An electron in a layer with a magnetic field and a Robin wall: Temple and Lehmann bounds

In effective atomic units, H = −½ d²/dz² + 2z² acts in the 1D continuum region 0 < z < 1, with ∂ψ/∂z = −0.25ψ at z = 0 and ψ = 0 at z = 1. A magnetic field B = 2 lies in the plane of the walls, and the momentum along them centres its parabola at z = 0. Enclose E, the second level.

Bounds, including intermediate ones, are rounded outwards (lower ones down, upper ones up). Gaps and percentages come from the printed numbers.

If E < ρ ≤ E₃, the third level, then (H − E)(H − ρ) ≥ 0. That gives Temple's E ≥ ⟨H⟩ − variance/(ρ − ⟨H⟩) whenever ⟨H⟩ < ρ. Since 2z² ≥ 0, and the third level without it is at least 30.59, E₃ ≥ 30.59. Rounding down, take ρ = 30.

Put z = x and write ψ = f(x). On 0 < x < 1,
  Hf = [−f″ + 4x² f]/2.
The measure is dx, and f needs f′(0) = −(1/4)f(0) and f(1) = 0. The first three basis functions are
  f₁ = 4 − x − 3x²,  Hf₁ = 3 + 8x² − 2x³ − 6x⁴
  f₂ = x² − x³,  Hf₂ = −1 + 3x + 2x⁴ − 2x⁵
  f₃ = x³ − x⁴,  Hf₃ = −3x + 6x² + 2x⁵ − 2x⁶
i, j | ⟨fᵢ, fⱼ⟩ | ⟨fᵢ, Hfⱼ⟩ | ⟨Hfᵢ, Hfⱼ⟩
1, 1 | 229/30 | 2003/210 | 1693/105
1, 2 | 11/60 | 38/105 | 1657/630
2, 2 | 1/105 | 47/630 | 4021/3465
1, 3 | 2/21 | 31/140 | 469/198
2, 3 | 1/168 | 1/18 | 1751/1540
3, 3 | 1/252 | 65/1386 | 39751/30030

The 2×2 secular equation 20685ε² − 279212ε + 307252 = 0 has roots 1.2087 and 12.290 (rounded up), so E ≤ 12.290. Lehmann's vector, which maximizes the Temple bound, is near
  f = f₁ − 42f₂ = 4 − x − 45x² + 42x³,
  Hf = 45 − 126x + 8x² − 2x³ − 90x⁴ + 84x⁵,
with ⟨H⟩ = 23255/1897 ≈ 12.259 and variance 53.66. Subtracting 53.66/17.74 ≈ 3.025 gives E ≥ 9.23.
The 3×3 secular equation ε³ − 48.2258ε² + 466.629ε − 495.291 ≈ 0 has roots 1.2087, 11.557 and 35.461 (rounded up), so E ≤ 11.557. Lehmann's vector is near
  f = f₁ − 65f₂ + 43f₃ = 4 − x − 68x² + 108x³ − 43x⁴,
  Hf = 68 − 324x + 266x² − 2x³ − 136x⁴ + 216x⁵ − 86x⁶,
with ⟨H⟩ = 252563/21802 ≈ 11.584 and variance 4.468. Subtracting 4.468/18.42 ≈ 0.243 gives E ≥ 11.341.

More polynomials close the gap, which is given relative to Δ = E₃ − E ≈ 19.8:
functions | Ritz upper | Temple with Ritz's vector | Lehmann lower | gap/Δ | seconds
2 | 12.3 | 9.2 | 9.2 | 0.16 | 0.003
3 | 11.56 | 11.29 | 11.35 | 0.011 | 0.003
4 | 11.489 | 11.402 | 11.463 | 0.0013 | 0.005
5 | 11.48169 | 11.47998 | 11.48078 | 4.6e-5 | 0.006
7 | 11.4815392 | 11.4815371 | 11.4815377 | 7.6e-8 | 0.009

The lower bound that each floor gives, with three functions (the last is min Hψ/ψ for a polynomial with two nodes):
floor | ρ | Lehmann
potential's minimum | 30.59 | 11.367
local energy | 31.2 | 11.374
At ρ = 30, raising the lower bound from 11.35 to 11.4815377 closes 63% of the 3-function gap.

Local-energy bounds on the same level with ∂ψ/∂z = −σψ at z = 1:
σ | lower | upper
0 | 5.528 | 5.529
1 | 6.511 | 6.512
10 | 9.781 | 9.782
∞ (ψ = 0) | 11.481 | 11.482